Density-matrix conditions for a hexagonal antiprism in the Hubbard model

The 12 sites have one orbital each, and the 24 bonds are 1–2–…–12, 1–3, 1–11, 1–12, 2–4, 2–12, 3–5, 4–6, 5–7, 6–8, 7–9, 8–10, 9–11 and 10–12. The Hamiltonian is H = −t Σ hᵢⱼ + U Σ nᵢ↑nᵢ↓, where hᵢⱼ = Σσ (c†ᵢσ cⱼσ + h.c.) hops along a bond. Here t = −1 and U = 6, so energies are in units of |t|.

We bound E₀, the lowest energy of this finite lattice model with 11 electrons and any spin, by minimizing ⟨H⟩ under conditions that every two-electron density matrix obeys. The dual solutions are verified in interval arithmetic.

Bounds are rounded outwards (lower ones down, upper ones up, after a tiny safety margin that can shift even round values). Gaps, gains and their percentages come from the printed numbers.

The one-electron levels are −2 (four times), −0.732 (twice), 0 (three times), 2.732 (twice) and 4, so 11 free electrons leave an open shell, with three in the two orbitals at −0.732. The best determinant found gives E₀ ≤ −7.073 and a Lanczos vector of spin 1/2 over 731,808 determinants gives E₀ ≤ −8.671, a correlation energy of 1.598.

Averaged over spin rotations and the 24 permutations of the sites that preserve H, the one- and two-electron density matrices have 287 distinct entries, which fix ⟨H⟩ and are tied by ⟨Σnᵢ⟩ = 11 and ⟨c†c(Σnᵢ − 11)⟩ = 0. Condition D asks for ⟨A†A⟩ ≥ 0 for every combination A of products cc, which gives blocks of 78 singlet and 66 triplet pairs. Alone, it lets all 55 electron pairs take the ground state of two electrons with the one-body terms divided by 10. That energy is at least −0.4001 for a singlet and −0.4001 for a triplet, so E₀ ≥ 55×(−0.4001) = −22.0055. This puts 3.50 electrons in one orbital.

Q does the same for c†c†, and G for c†c less a constant, with 144 charge and 144 spin operators. T1 and T2 ask for ⟨A†A + AA†⟩ ≥ 0 with A made of ccc or of c†cc, in which three-electron terms cancel. Here their terms lie on at most two sites or on one of the 48 connected triples. Symmetry splits the blocks further.

conditions | largest block | seconds | E₀ ≥ | gap/correlation energy
DQ | 24 | 0.2 | −14.020 | 335%
DG | 36 | 0.8 | −11.168 | 156%
DQG | 36 | 0.9 | −10.991 | 145%
DQG + T1 | 57 | 1.1 | −10.632 | 123%
DQG + T2 terms within a bond | 39 | 0.9 | −10.965 | 144%
DQG + T2 terms on any two sites | 102 | 1.4 | −10.640 | 123%
DQG + T1 + T2 | 174 | 7.8 | −10.185 | 95%
DQG at Sᶻ = ½, without the spin average | 72 | 8.7 | −10.904 | 140%

The optima found violate the missing conditions by these lowest eigenvalues, for A with a unit vector of coefficients over distinct products of spin orbitals.

optimum | Q (singlet, triplet) | G (charge, spin) | T1 (spin ½, 3/2) | T2 (spin ½, 3/2)
D | −2.5, −0.75 | −7.2, −5.7 | −1.6, −0.48 | −3.4, −1.4
DQ | imposed | −0.48, −0.72 | −0.13, −0.071 | −0.69, −0.73
DG | −0.098, −0.043 | imposed | −0.11, −0.0097 | −0.13, −0.056
DQG | imposed | imposed | −0.073, −0.0022 | −0.094, −0.040
DQG + T1 | imposed | imposed | imposed | −0.038, −0.030

A most violated T2 operator at the DQG optimum has 0.1%, 83.0% and 16.9% of its weight on one, two and three sites. Of the 0.806 that T1 and T2 gain together, T1 alone brings 45% and T2 within bonds 3%. Taking one block out of DQG lowers its unrounded bound by 0.508 for D's singlets, 0.440 for G's spin block, 0.164 for Q's singlets, 0.106 for G's charge block, 0.024 for D's triplets and 0.003 for Q's triplets. Some of the uncertified optimal moments compare with the symmetry-averaged trial state's as follows.

moment | DQ | DQG | all five | trial state
⟨n₁↑n₁↓⟩ | 0.019 | 0.039 | 0.051 | 0.064
⟨h₁₂⟩ | −0.646 | −0.509 | −0.471 | −0.511
⟨h₁₃⟩ | −0.639 | −0.642 | −0.686 | −0.595
⟨S₁·S₂⟩ | −0.271 | −0.060 | −0.054 | −0.078
⟨S₁·S₃⟩ | −0.272 | −0.150 | −0.198 | −0.132
natural occupation 5 | 1.391 | 1.097 | 1.050 | 1.194
natural occupation 6 | 1.391 | 1.097 | 1.050 | 1.194
natural occupation 7 | 0.179 | 0.523 | 0.641 | 0.556

As the electron number N varies, the first three rungs give these lower bounds.

N | best determinant | trial spin | E₀ ≤ | DQ | DG | DQG | last gap/correlation energy
7 | −9.698 | 1/2 | −11.060 | −13.004 | −11.860 | −11.753 | 51%
8 | −10.096 | 0 | −11.707 | −14.375 | −12.559 | −12.460 | 47%
9 | −9.641 | 1/2 | −11.405 | −14.862 | −12.773 | −12.684 | 73%
10 | −8.623 | 1 | −10.350 | −14.770 | −12.338 | −12.198 | 107%
11 | −7.073 | 1/2 | −8.671 | −14.020 | −11.168 | −10.991 | 145%
12 | −5.634 | 0 | −6.700 | −12.206 | −9.057 | −8.847 | 201%
13 | −1.618 | 1/2 | −3.262 | −8.799 | −6.092 | −5.613 | 143%